Using the spin of an open shell in a 2-RDM bound: 5 electrons in 6 orbitals of the radical cation of allylamine with its C1–C2 bond stretched to 1.90 Å

C₃H₇N⁺, the radical cation of allylamine (SMILES C=CCN, with its heavy atoms numbered from the left), with its C1–C2 bond stretched from 1.34 to 1.90 Å. Bond lengths in Å: C1–H6 1.08. We keep 5 electrons in 6 delocalized ROHF/6-31G orbitals of the doublet, named by their main parts, and freeze the other 26. Filled in the mean field: 1 = σ(C1–H6) + σ(C1–C2), 2 = σ(C1–H6) − σ(C1–C2). Half filled: 3 = p(C1). Empty: 4 = p(C2), 5 = σ*(C1–C2), 6 = σ*(C1–H6).

H = Σ h_pq E_pq + ½ Σ (pq|rs)(E_pq E_rs − δ_qr E_ps), where E_pq = a_p†a_q + b_p†b_q, and a and b annihilate up and down electrons. Our bounds are for this finite model, defined by these rounded integrals, with h_pq = h_qp, (pq|rs) = (qp|rs) = (rs|pq) and all others zero. Repulsion integrals under 12 were replaced by their mean field. All energies are in millihartree.
h11 = −2800, h22 = −2468, h33 = −2283, h44 = −1741, h55 = −2141, h66 = −1797, h12 = −62, h15 = −189, h16 = −183, h25 = 186, h26 = −109, h34 = 125, h56 = 7
(11|11) = 586, (11|22) = 455, (11|33) = 466, (11|44) = 297, (11|55) = 474, (11|66) = 557, (22|22) = 486, (22|33) = 405, (22|44) = 393, (22|55) = 495, (22|66) = 419, (33|33) = 518, (33|44) = 292, (33|55) = 450, (33|66) = 446, (44|44) = 538, (44|55) = 418, (44|66) = 239, (55|55) = 566, (55|66) = 414, (66|66) = 636
(12|12) = 119, (13|13) = 56, (15|15) = 72, (16|16) = 98, (23|23) = 18, (24|24) = 26, (25|25) = 119, (26|26) = 64, (34|34) = 47, (35|35) = 28, (36|36) = 21, (45|45) = 25, (56|56) = 34
(11|12) = 74, (11|15) = 63, (11|16) = 40, (11|25) = −65, (11|34) = −62, (11|56) = 31, (22|12) = −33, (22|16) = 32, (22|25) = 18, (22|26) = 24, (22|56) = −20, (33|12) = 21, (33|15) = 70, (33|16) = 76, (33|25) = −74, (33|26) = 64, (33|34) = −82, (33|56) = −14, (44|12) = −89, (44|15) = −31, (44|16) = 32, (44|25) = 111, (44|34) = 62, (44|56) = −27, (55|12) = −60, (55|15) = 52, (55|16) = 69, (55|26) = 46, (55|34) = −22, (55|56) = −25, (66|12) = 130, (66|15) = 33, (66|16) = −13, (66|25) = −105, (66|34) = −77, (66|56) = 33
(12|16) = −22, (12|25) = −68, (12|26) = −16, (12|34) = −38, (12|56) = 29, (13|24) = −13, (13|35) = 26, (13|36) = 25, (13|45) = −15, (15|16) = 38, (15|25) = −53, (15|26) = 26, (15|34) = −31, (16|26) = 67, (16|34) = −18, (16|56) = −21, (23|45) = 12, (24|45) = 23, (25|26) = −23, (25|34) = 57, (26|34) = −20, (26|56) = −33

How cheaply can we narrow the window on the energy E of the lowest doublet, and how much comes from its spin alone? The variational 2-RDM (two-electron reduced density matrix) lower bound, or bootstrap, is a semidefinite program. Its unknowns are the one- and two-body moments (expectation values), and it minimizes ⟨H⟩ under conditions that the true state meets. The moments that it finds, the minimizer, need not be those of any state. They can be taken real, and averaged over spin rotations and the changes of orbitals' signs that leave H unchanged. For an open shell, averaging over rotations makes the program smaller but the bound weaker. We start with the sum rules ⟨N⟩ = 5, ⟨E_pq N⟩ = 5⟨E_pq⟩ and ⟨S²⟩ = ¾, and with ⟨O†O⟩ ≥ 0 for every O that removes two electrons (the P condition), adds two (Q) or moves one (G). Our plan from the start is to take the state with Sz = S in place of the average over rotations. In the first step we compare that with some cheap conditions, and then we set a target for the gap. At each later step we try further conditions, going on to larger ones, up to a limit, if none gains much. We shortlist them by their results, and from that list keep the cheapest that meets the target, or else the cheapest that gains at least two thirds as much as the best.

For orbital 1, say, α1 = a1†a1, β1 = b1†b1, α1′ = 1 − α1, n1 = E11, m1 = 2 − n1, q1 = n1 − 1, S1 is its spin, and z1 and s1 project on zero and single occupation. A configuration lists the number of electrons in each orbital. The upper bound comes from a trial state, here the lowest doublet eigenvector, at −8553.89. Its main configurations, with their weights rounded down, are 221000 90.9%, 220100 3.2%, 210110 1.9%, 201020 1.0%, 111020 0.41%, 120110 0.38%. Numbers are computed in floating point unless they are called proved. Proved bounds are rounded outwards. Unproved energies and gains can be off by 1 in their last digit, as we round them so that they add up. Working uses the printed numbers, an expectation value given without working uses the unrounded moments, and a 0 may be a small number rounded.

Step 1. P, Q and G give −8565.77, which leaves a gap of 11.88. We show a few of the moments, rounded, in units of 10⁻⁴. We mostly pick ones that differ a lot from the trial state's, or that a test below depends on.
moment | meaning | trial state | minimizer
z1 | orbital 1 empty | 61 | 173
m1m2 | holes in orbital 1 times holes in orbital 2 | 95 | 390
m2n4 | holes in orbital 2 times electrons in p(C2) | 245 | 448
q3n4 | excess electrons in p(C1) times electrons in p(C2) | −573 | −662
S1·S3 | spin correlation of orbital 1 and p(C1) | −16 | −68
S3·S5 | spin correlation of p(C1) and σ*(C1–C2) | −3 | 80
E51 | an electron from orbital 1 to σ*(C1–C2) | 296 | 292
Against the trial state, the minimizer changes the terms of H that move no electrons by +17.5. Among the others, it saves most on moving an electron from orbital 1 to σ*(C1–C2) (−4.0), then a pair from orbital 1 to σ*(C1–C2) (−3.9), then two electrons from orbital 2 and p(C1) to p(C2) and σ*(C1–C2) (−3.1).

In this step we search separately for inequalities that involve the total spin, and reserve up to two numbered tests for them, even if other kinds of test promise more. To find the other numbered tests, we scan thousands of simple inequalities and equations at the minimizer, and pick a few that it breaks, favouring short ones with a large estimated gain. For contrast, we sometimes add one that it meets.

(1) While orbital 1 holds one electron, the other orbitals have spin 0 or 1, to make ½ in all. Then S1·S = ½(S² + S1² − (S − S1)²) is ¾ or −¼. So S1·S ≥ −¼ s1.
⟨S1·S⟩ = ⟨¾ s1 + S1·S2 + S1·S3 + S1·S4 + S1·S5 + S1·S6⟩ = ¾(54) + (−36) + (−68) + 2 + (−8) + 7 = −62.5
⟨¼ s1 + S1·S⟩ = ¼(54) + (−62.5) = −49, which is impossible. The trial state gives 61. Mixing in 49/110 ≈ 45% of the trial state would repair it, so alone it can close at most that much of the gap.

(2) W = 2 S1·S3 + S1·S2 vanishes unless orbital 1 has an unpaired electron. If only orbital 3 has one too, W ≥ −3/2, and if only 2 has, W ≥ −¾. If both have, W is ¾ in the quartet and −¾ ± ½√3 in the doublets. So, rounding down, W ≥ −(13/8) s1.
⟨(13/8) s1 + 2 S1·S3 + S1·S2⟩ = (13/8)(54) + 2(−68) + (−36) ≈ −84, which is impossible. The trial state gives 170.

(3) X = α3 + β3 + α4 + β4 − α1′ − α2′ takes integer values, so X(X − 1) ≥ 0.
⟨½X(X − 1)⟩ = ⟨α1′ + α2′ + α1′α2′ − α1′α3 − α1′β3 − α1′α4 − α1′β4 − α2′α3 − α2′β3 − α2′α4 − α2′β4 + α3β3 + α3α4 + β3α4 + α3β4 + β3β4 + α4β4⟩ = 200 + 349 + 86 − 139 − 93 − 40 − 41 − 125 − 132 − 101 − 123 + 4 + 15 + 26 + 26 + 15 + 21 = −52, which is impossible. The trial state gives 18. So alone it can close at most 52/70 ≈ 74% of the gap.

Erdahl's T1 condition is ⟨O†O + OO†⟩ ≥ 0 for any sum O of products of three annihilators. The three-body terms cancel. T2 is like T1, but for products of a creator followed by two annihilators. T2′ extends T2 by letting each of its two squares add its own single annihilators, on any of the same orbitals, to O. Braces limit O to some orbitals. Three sets in braces give the orbitals for each of O's three factors. Doublet or quartet limits O to that spin. We can ask that a few orbitals have a positive reduced density matrix, with only the electron numbers and spins that the other orbitals can complete. Its higher moments are new unknowns, shared with any other condition on those orbitals.
A condition's cost is its number of Lagrange multipliers: one for an equation or inequality, and r(r + 1)/2 for each spin block with r rows, which makes 2034 for P, Q and G. Its least eigenvalue is that of its matrix at the current minimizer, in the moments' units, with a row for each distinct product of operators. Its gain is the rise in the bound when we add it and solve again. A density matrix has a row for each allowed state. Higher moments are chosen to make the least eigenvalue as large as possible, even where kept conditions share them.
Instead of averaging over rotations, we can take the member |ψ⟩ of the multiplet with Sz = S. Its up and down moments are then separate unknowns, the sum rules say that N↑ − 3, N↓ − 2 and S₊ = Σ a_p†b_p annihilate it, and each block has one change in Sz instead of one spin.
To search for good orbitals for a type of condition, we estimate the gains of many choices, solve with up to three of the most promising, and list the best. Other candidates may just take the orbitals of a numbered test. In all we solve with 14 conditions, and list 10.
condition | cost | least eigenvalue | gain
(3) alone | 1 | – | 0.27
(1) alone | 1 | – | 0.13
(1) for every choice of orbitals | 6 | – | 0.13
T2′ on {1,2} | 81 | −12 | 0.08
density matrix of {1,2,3} | 104 | −2.8 | 0.56
quartet T1 | 210 | −33 | 1.06
quartet T2 on {1,2,3,5}†{1,3,5,6}{2,3,5,6} | 820 | −78 | 2.25
density matrix of {1,2,3,4} | 846 | −2.7 | 1.98
T1 on {1,2,3,5,6} | 875 | −110 | 4.94
P, Q and G for Sz = S | 5772 | – | 6.30
Taking Sz = S gains most in this table, but we put a low cap on the others' cost. Adding all of T1 instead would gain 7.38 at a cost of 2695. As planned, we take Sz = S from now on, and the gap falls to 5.58. We set a target of 0.5.

Step 2.
moment | meaning | trial state | minimizer
n4 | electrons in p(C2) | 600 | 737
z1 | orbital 1 empty | 61 | 114
q3n4 | excess electrons in p(C1) times electrons in p(C2) | −573 | −685
α3 − β3 | spin density of p(C1) | 9371 | 9221
α4 − β4 | spin density of p(C2) | 577 | 686

The negative eigenvalues of the whole T1 matrix, over spin orbitals, add up to −1137 in those units, with most weight on products of the orbitals 156 (10%), 145 (7%), 136 (6%) and 236 (6%). Those of T2 add up to −6087, led by 2†15 (4%), 5†25 (3%), 1†12 (2%) and 1†16 (2%).

(4) In a doublet, the spins of orbital 1 and σ*(C1–C2) are correlated equally along every axis, since S1·S5 − 3 S1z S5z has spin 2, which can't couple ½ to ½.
⟨S1·S5 − 3 S1z S5z⟩ = ⟨½ α1′α5 − ½ β1′α5 − ½ α1′β5 − a1†b5†b1a5 + ½ β1′β5⟩ = ½(112) − ½(135) − ½(99) − 10 + ½(108) = −17, which is impossible.

(5) X = α3 + β3 + α4 − 1 takes integer values, so X(X − 1) ≥ 0.
⟨½X(X − 1)⟩ = ⟨1 − α3 − β3 − α4 + α3β3 + α3α4 + β3α4⟩ = 10000 − 9283 − 62 − 712 + 18 + 4 + 24 = −11, which is impossible. The trial state gives 4.8. So alone it can close at most 11/15.8 ≈ 70% of the gap.

(6) This tests the amplitude for moving an electron from orbital 1 to orbital 2 with the T2 operators u = b1†a1a6, v = b1†a2a6 and w = b3†a1a3, writing (u,v) for ⟨u†v + vu†⟩.
(u,u) = ⟨α1β1′α6 + α1′β1α6′⟩ = ⟨α1′ − α1′β1′ − α1′α6 + β1′α6⟩ = 158 − 114 − 72 + 80 = 52
(v,v) = ⟨β1′α2α6 + β1α2′α6′⟩ = ⟨α2′ − β1′α2′ + β1′α6 − α2′α6⟩ = 303 − 89 + 80 − 72 = 222
(w,w) = ⟨α1α3β3′ + α1′α3′β3⟩ = ⟨α3 − α1′α3 + α1′β3 − α3β3⟩ = 9283 − 108 + 26 − 18 = 9183
(u,v) = ⟨−a2†a1 + a2†a1β1′ + a2†a1α6⟩ = −91 + 17 + (−36) = −110
(u,w) = ⟨−a6†b3†b1a3⟩ = 411
(v,w) = 0
For O = 20u + 9v − w, (O,O) = 400(52) + 81(222) + 9183 + 360(−110) − 40(411) − 18(0) = −8075, which is impossible. The trial state gives 4891. So alone it can close at most 8075/12966 ≈ 62% of the gap.

(7) The spin of σ*(C1–H6) can't pair fully with p(C1) and σ*(C1–C2) at once. They have spin j ≤ 1, and its product with a spin ½ is at least −(j + 1)/2. So S6·(S3 + S5) ≥ −s6.
⟨s6 + S3·S6 + S5·S6⟩ = 46 + (−24) + (−12) = 10, so it holds. The trial state gives 25.7.

Spin-resolved P, Q and G count only the part of O|ψ⟩ whose spin equals its Sz = M ≥ 0. With O′ = [S₊, O] and O″ = [S₊, O′], its squared norm is ⟨O†O⟩ − ⟨O′†O′⟩/(2M + 2) + ⟨O″†O″⟩/(2(2M + 2)(2M + 3)). The quadrupole sum rules say that all two-body operators of spin 2 have zero expectation in a doublet.
We solve with 24 conditions, and list 12. From a long list like this one we also drop some at random, but never the best of all.
condition | cost | least eigenvalue | gain
(6) alone | 1 | – | 0.10
(5) alone | 1 | – | 0.03
density matrix of {3,4} | 26 | – | 0.03
(7) for every choice of orbitals | 60 | – | 0.00
quadrupole sum rules | 120 | – | 0.45
T1 on {1,2,5,6} | 620 | −36 | 0.83
T2 on {1,3}†{1,2}{3,6} | 672 | −21 | 0.16
spin-resolved P | 786 | −23 | 0.23
spin-resolved Q | 786 | −16 | 0.04
density matrices of {1,2,5}, {1,2,6}, {1,3,4} and {1,5,6} | 872 | – | 1.21
T2 on {3,4}†{1,2,5}{1,2,6} | 1796 | −68 | 0.91
spin-resolved G | 3294 | −36 | 0.95
We keep T1 on {1,2,5,6}, and the gap falls to 4.75.

Step 3.
moment | meaning | trial state | minimizer
n4 | electrons in p(C2) | 600 | 742
s3 | p(C1) singly occupied | 9415 | 9288
α3 − β3 | spin density of p(C1) | 9371 | 9214
α4 − β4 | spin density of p(C2) | 577 | 686
E52E43 | electrons from orbital 2 to σ*(C1–C2) and from p(C1) to p(C2) | −1891 | −2143

The negative eigenvalues of T1 add up to −785, led by 136 (9%), 245 (7%), 134 (7%) and 145 (6%). Those of T2 add up to −4450, led by 5†14 (2%), 3†25 (2%), 2†14 (2%) and 5†35 (2%).

(8) This tests the amplitude for moving an electron from orbital 1 to σ*(C1–C2) with the T2 operators u = b3†a3a4, v = b6†a3a6, w = b1†a4a5 and x = b1†a4a6.
(u,u) = ⟨α3β3′α4 + α3′β3α4′⟩ = ⟨β3 − α3β3 + α3α4 − β3α4⟩ = 10
(v,v) = ⟨α3α6β6′ + α3′α6′β6⟩ = ⟨β6 + α3α6 − α3β6 − α6β6⟩ = −7, which is already impossible
(w,w) = ⟨β1′α4α5 + β1α4′α5′⟩ = ⟨1 − β1′ − α4 − α5 + β1′α4 + β1′α5 + α4α5⟩ = 9045
(x,x) = ⟨β1′α4α6 + β1α4′α6′⟩ = ⟨1 − β1′ − α4 − α6 + β1′α4 + β1′α6 + α4α6⟩ = 9198
(u,v) = ⟨−a4†b6†b3a6⟩ = −4
(u,w) = ⟨a5†b3†b1a3⟩ = −400
(u,x) = ⟨a6†b3†b1a3⟩ = −377
(v,w) = 0
(v,x) = ⟨−a4†b6†b1a3⟩ = −146
(w,x) = ⟨−a6†a5 + a6†a5β1′ + a6†a5α4⟩ = 38
For O = 20u + 10v + w + x, (O,O) = 400(10) + 100(−7) + 9045 + 9198 + 400(−4) + 40(−400) + 40(−377) + 20(0) + 20(−146) + 2(38) = −13981, which is impossible. The trial state gives 6620. So alone it can close at most 13981/20601 ≈ 68% of the gap.

We solve with 15 conditions, and list 11.
condition | cost | least eigenvalue | gain
(8) alone | 1 | – | 0.09
(8) with any coefficients | 10 | −28 | 0.09
quadrupole sum rules | 120 | – | 0.42
T1 on {1,2,4,5} | 620 | −43 | 0.46
spin-resolved Q | 786 | −12 | 0.03
spin-resolved P | 786 | −20 | 0.21
density matrices of {1,2,5}, {1,2,6}, {1,3,4} and {1,5,6} | 872 | – | 0.68
T2 on {1,2,6} | 1422 | −12 | 0.06
T2 on {1,5}†{3,4}{1,2,5} | 1488 | −31 | 0.32
T1 on {1,3}{1,2,5,6}{2,3,5,6} | 1812 | −34 | 1.05
spin-resolved G | 3294 | −34 | 0.73
We keep T1 on {1,3}{1,2,5,6}{2,3,5,6}, and the gap falls to 3.70.

Step 4.
moment | meaning | trial state | minimizer
n4 | electrons in p(C2) | 600 | 730
m1n4 | holes in orbital 1 times electrons in p(C2) | 57 | 166
α3 − β3 | spin density of p(C1) | 9371 | 9246
α4 − β4 | spin density of p(C2) | 577 | 665
E52E43 | electrons from orbital 2 to σ*(C1–C2) and from p(C1) to p(C2) | −1891 | −2084
Against the trial state, the minimizer changes the terms of H that move no electrons by +9.1. Among the others, it saves most on moving two electrons from orbital 2 and p(C1) to p(C2) and σ*(C1–C2) (−2.2), then an electron from orbital 2 to σ*(C1–C2) (−2.1), then an electron from orbital 1 to σ*(C1–C2) (−1.1).

The negative eigenvalues of T1 add up to −536, led by 134 (8%), 124 (7%), 145 (6%) and 245 (5%). Those of T2 add up to −3269, led by 5†14 (3%), 2†14 (2%), 4†26 (2%) and 5†25 (2%).

(9) In a doublet, the spins of orbital 1 and p(C2) are correlated equally along every axis, since S1·S4 − 3 S1z S4z has spin 2, which can't couple ½ to ½.
⟨S1·S4 − 3 S1z S4z⟩ = ⟨½ α1′α4 − ½ β1′α4 − ½ α1′β4 − a1†b4†b1a4 + ½ β1′β4⟩ = ½(49) − ½(79) − ½(19) − 0 + ½(20) = −14.5, which is impossible.

We solve with 20 conditions, and list 12.
condition | cost | least eigenvalue | gain
quadrupole sum rules | 120 | – | 0.22
density matrix of {1,2,6} | 218 | – | 0.17
T1 on {1,2,4,5} | 620 | −20 | 0.13
spin-resolved P | 786 | −13 | 0.19
spin-resolved Q | 786 | −3.7 | 0.01
T2 on {1,2,6} | 1422 | −9.8 | 0.05
T2 on {1,3}†{3,6}{1,2,4} | 1488 | −15 | 0.17
T1 on {3,4}{1,3,4}{2,3,4,5,6} | 1750 | −27 | 0.33
T1 on {1,2,3,4,5} | 2660 | −38 | 0.66
spin-resolved G | 3294 | −20 | 0.43
T2 on {1,2,4,5}†{1,3}{3,4,5} | 4580 | −19 | 0.20
T1 on {1,2,3}{1,2,3,5}{2,3,4,5,6} | 4694 | −35 | 1.02
We keep T1 on {1,2,3}{1,2,3,5}{2,3,4,5,6}, and the gap falls to 2.68.

Step 5.
moment | meaning | trial state | minimizer
m2 | holes in orbital 2 | 571 | 638
n4 | electrons in p(C2) | 600 | 700
α3 − β3 | spin density of p(C1) | 9371 | 9274
α4 − β4 | spin density of p(C2) | 577 | 646
E52 | an electron from orbital 2 to σ*(C1–C2) | −905 | −914

The negative eigenvalues of T1 add up to −192, led by 146 (7%), 134 (7%), 136 (6%) and 246 (5%). Those of T2 add up to −1586, led by 6†16 (3%), 5†25 (3%), 5†14 (2%) and 6†14 (2%).

(10) In a doublet, the spins of p(C2) and σ*(C1–C2) are correlated equally along every axis, since 3 S4z S5z − S4·S5 has spin 2, which can't couple ½ to ½.
⟨3 S4z S5z − S4·S5⟩ = ⟨½ α4α5 − ½ β4α5 − ½ α4β5 + a4†b5†b4a5 + ½ β4β5⟩ = ½(128) − ½(11) − ½(164) + 15 + ½(2) = −7.5, which is impossible.

We solve with 15 conditions, and list 11.
condition | cost | least eigenvalue | gain
quadrupole sum rules | 120 | – | 0.19
density matrix of {2,5,6} | 218 | – | 0.08
spin-resolved P | 786 | −10 | 0.09
spin-resolved Q | 786 | −0.38 | 0.01
T1 on {1,5}{3,4}{1,2,5,6} | 1300 | −15 | 0.12
T2 on {2,5,6} | 1422 | −5.7 | 0.03
spin-resolved G | 3294 | −12 | 0.24
T2 on {4,6}†{1,3,6}{1,3,4,5,6} | 4002 | −5.8 | 0.02
T2 on {1,2,5,6} | 8432 | −13 | 0.46
all of T1 | 8610 | −23 | 1.00
T2′ on {1,2,5,6} | 9912 | −21 | 0.56
We keep all of T1, and the gap falls to 1.68.

Step 6. The unit is now 10⁻⁵.
moment | meaning | trial state | minimizer
n4 | electrons in p(C2) | 5997 | 6698
α3 − β3 | spin density of p(C1) | 93708 | 93045
α4 − β4 | spin density of p(C2) | 5772 | 6222
S3·S4 | spin correlation of p(C1) and p(C2) | 0 | −101
E52 | an electron from orbital 2 to σ*(C1–C2) | −9045 | −9258

The negative eigenvalues of T2 add up to −4081, led by 5†25 (5%), 6†16 (4%), 6†26 (3%) and 2†15 (3%).

(11) In a doublet, the spins of p(C2) and σ*(C1–H6) are correlated equally along every axis, since 3 S4z S6z − S4·S6 has spin 2, which can't couple ½ to ½.
⟨3 S4z S6z − S4·S6⟩ = ⟨½ α4α6 − ½ β4α6 − ½ α4β6 + a4†b6†b4a6 + ½ β4β6⟩ = ½(179) − ½(35) − ½(199) + (−7) + ½(4) = −32.5, which is impossible.

We solve with 16 conditions, and list 12.
condition | cost | least eigenvalue | gain
quadrupole sum rules | 120 | – | 0.08
spin-resolved P | 786 | −37 | 0.02
spin-resolved Q | 786 | −2.4 | 0.00
T2 on {1,3,4} | 1422 | −1.0 | 0.00
spin-resolved G | 3294 | −37 | 0.11
T2 on {1,2,5,6}†{1,5,6}{1,2,5,6} | 7740 | −43 | 0.09
T2 on {1,2,5,6} | 8432 | −45 | 0.09
T2′ on {1,2,5,6} | 9912 | −66 | 0.12
T2 on {1,2,3,4,5,6}†{1,4,5}{2,5,6} | 25002 | −78 | 0.17
T2 on {1,2,4,5,6} | 33350 | −86 | 0.38
T2′ on {1,2,3,5,6} | 36960 | −186 | 0.72
T2 on {1,2,3,4,5,6}†{1,2,5}{1,2,3,4,5,6} | 60246 | −157 | 1.00
We keep T2′ on {1,2,3,5,6}, and the gap falls to 0.96.

We stop here, at our limit of six steps.

The bound falls short of the target. All three spin-resolved conditions and the quadrupole sum rules, in place of our additions, would leave 4.25. Leaving out each addition in turn would lose 0.00, 0.00, 0.00, 0.30 and 0.72. For comparison, P, Q and G for Sz = S would leave 1.68 with all of T1 at a cost of 8610, or 0.19 with all of T2′ at a cost of 109632.

For the conditions that we kept, the Lagrange multipliers write H as a constant plus terms with nonnegative expectation values (a sum-of-squares certificate, too long to print). Rounding them and the trial state, checking in exact arithmetic and rounding the result outwards proves −8554.85 ≤ E ≤ −8553.88.
Evaluating the certificate in the trial state shows where the remaining gap is, rounded so as to add up: 0.07 in P, 0.36 in G, 0.33 in all of T1 and 0.20 in T2′ on {1,2,3,5,6}. The other conditions have under 0.01 each.